The best order of 9 unequal inverse-square repellers on a ring

9 classical particles move on a circle of radius 1: 1 of kind A (charge q = 1), 5 of kind B (charge q = 3), 2 of kind C (charge q = 4) and 1 of kind D (charge q = 6). A pair at chord distance r adds qq′/r². Find the order in the ground state, and enclose its energy E₀.

Bounds, including the cost of other orders, are rounded outwards (lower ones down, upper ones up), and the closest rival's energy down and its slack up. Percentages come from the printed bounds.

Clusters first. Each pair is best off diametrically opposite, which gives AB 5 × 0.75, AC 2 × 1, AD 1 × 1.5, BB 10 × 2.25, BC 10 × 3, BD 5 × 4.5, CC 1 × 4, CD 2 × 6. So E₀ ≥ 98.25. The sum of a triple's three such pair energies has the minimum (certified as below) ABB 4.779 (×10), ABC 5.977 (×10), ABD 8.311 (×5), ACC 7.464 (×1), ACD 10.364 (×2), BBB 9.000 (×10), BBC 10.968 (×20), BBD 14.763 (×10), BCC 13.292 (×5), BCD 17.770 (×10), CCD 21.211 (×1). Each pair lies in 7 triples, and dividing the total by 7 gives E₀ ≥ 128.52. The 126 clusters of 4, divided by 21, give 158.64. The 126 clusters of 5, divided by 35, give 188.76.

In a fixed cyclic order a pair's angle θ stays between 0 and 2π, and with r = 2 sin(θ/2) its energy has a second derivative of at least (1/8)qq′. Under shifts δ with Σqδ = 0, the pairs' Taylor terms ½ × (1/8)qq′(δ − δ′)² add up to (15/8)Σqδ², as Σq = 30. So trial angles with net torques G (per radian) bound their whole order by E ≥ E_trial − Σ (2/15)G²/q. Take ACBBCBBBD at 0, 32.7, 74.72, 113.51, 155.53, 197.54, 236.28, 275.22, 322.9 degrees. For each later particle, a row gives the distance, the pair energy and the torque on that particle, each calculated from the angles.
A₁ | 0.563, 12.619155, 43.0148 | 1.214, 2.03676, 2.6678 | 1.673, 1.072264, 0.7029 | 1.955, 1.047023, 0.227 | 1.977, 0.76785, −0.1185 | 1.764, 0.964547, −0.5159 | 1.348, 1.650129, −1.8078 | 0.636, 14.820958, −44.167
C₂ | 0.717, 23.33824, 60.7665 | 1.296, 7.140383, 8.3884 | 1.756, 5.187569, 2.8266 | 1.983, 3.053125, 0.4063 | 1.958, 3.130703, −0.6535 | 1.71, 4.105543, −2.4923 | 1.144, 18.328955, −26.2739
B₃ | 0.664, 20.403288, 57.9544 | 1.296, 7.140383, 8.3884 | 1.756, 2.918285, 1.5904 | 1.974, 2.309285, 0.3748 | 1.968, 2.323573, −0.4202 | 1.656, 6.56124, −4.4406
B₄ | 0.717, 23.33824, 60.7665 | 1.339, 5.022365, 5.575 | 1.756, 2.919674, 1.5928 | 1.975, 2.308308, 0.3716 | 1.935, 4.809492, −1.2613
C₅ | 0.717, 23.34885, 60.81 | 1.296, 7.149177, 8.4077 | 1.729, 4.012554, 2.3311 | 1.988, 6.073482, 0.6721
B₆ | 0.663, 20.453961, 58.1794 | 1.254, 5.720616, 7.1048 | 1.777, 5.70085, 2.9449
B₇ | 0.667, 20.252441, 57.2864 | 1.372, 9.563866, 10.1454
B₈ | 0.808, 27.545735, 62.3366
particle | G | slack
A₁ | −0.0033 | 1.5×10⁻⁶
C₂ | 0.0467 | 7.3×10⁻⁵
B₃ | −0.0129 | 7.4×10⁻⁶
B₄ | 0.0011 | 5.4×10⁻⁸
C₅ | −0.0124 | 5.1×10⁻⁶
B₆ | 0.0341 | 5.2×10⁻⁵
B₇ | −0.0465 | 9.6×10⁻⁵
B₈ | 0.037 | 6.1×10⁻⁵
D₉ | −0.0438 | 4.3×10⁻⁵
The rows' pair energies sum to 34.978686 + 64.284518 + 41.656054 + 38.398079 + 40.584063 + 31.875427 + 29.816307 + 27.545735. The minimum for ACBBCBBBD is therefore in [309.13852, 309.13887].

trial for ACBBCBBBD | lower | upper | gap/E₀
equal spacing | 12 | 316 | 98%
equilibrium rounded to 5° | 139 | 312 | 56%
equilibrium rounded to 1° | 307.2 | 309.2 | 0.65%
equilibrium rounded to 0.1° | 309.115 | 309.140 | 0.0081%
Measured from the final upper bound, the cluster bounds leave 68%, 58%, 49% and 39%.

The closest rival, ACBBBCBBD, taken at 0, 32.7, 74.68, 113.34, 151.99, 193.99, 236.1, 275.18, 322.9, has the torques 0.018, 0.006, −0.008, −0.028, 0.011, 0.036, −0.006, −0.013, −0.015, so it can't go below its energy less its slack, 309.1572 − 0.0002 = 309.157. Certifying all 84 orders (up to rotation and reflection) at their equilibria, in interval arithmetic, took 0.2 s. The table has the lowest 14 and the highest two.
rank | order | spacings, each to the nearest degree | E, at least
1 | ACBBCBBBD | 33, 42, 39, 42, 42, 39, 39, 48, 37 | 309.13886
2 | ACBBBCBBD | 33, 42, 39, 39, 42, 42, 39, 48, 37 | 309.1572
3 | ACBCBBBBD | 33, 42, 42, 42, 39, 39, 39, 48, 37 | 309.1660
4 | ACBBBBCBD | 33, 42, 39, 39, 39, 42, 42, 48, 37 | 309.244
5 | ABCBBCBBD | 30, 42, 42, 39, 42, 42, 39, 48, 37 | 309.298
6 | ABCBCBBBD | 30, 42, 42, 42, 42, 39, 39, 48, 37 | 309.303
7 | ABBCBCBBD | 30, 39, 42, 42, 42, 42, 39, 48, 37 | 309.325
8 | ACCBBBBBD | 33, 46, 42, 39, 39, 39, 39, 48, 37 | 309.329
9 | ABCBBBCBD | 30, 42, 42, 39, 39, 42, 42, 48, 37 | 309.376
10 | ABBCBBCBD | 30, 39, 42, 42, 39, 42, 42, 48, 37 | 309.379
11 | ABBBCBCBD | 30, 38, 39, 42, 42, 42, 43, 48, 37 | 309.414
12 | ABBCCBBBD | 30, 39, 42, 46, 42, 39, 39, 48, 37 | 309.454
13 | ABCCBBBBD | 30, 42, 46, 42, 39, 39, 39, 48, 37 | 309.454
14 | ABBBCCBBD | 30, 38, 39, 42, 46, 42, 39, 48, 37 | 309.484
83 | ABBBBCDCB | 29, 38, 38, 39, 42, 52, 52, 42, 29 | 311.32
84 | ABBBCDCBB | 29, 38, 39, 42, 52, 52, 42, 38, 29 | 311.41
The first equilibrium's energy is at most 309.13887. So 309.13886 ≤ E₀ ≤ 309.13887, and the ground state is ACBBCBBBD. Any inequivalent order costs at least 0.018 more, about 0.0058% of E₀.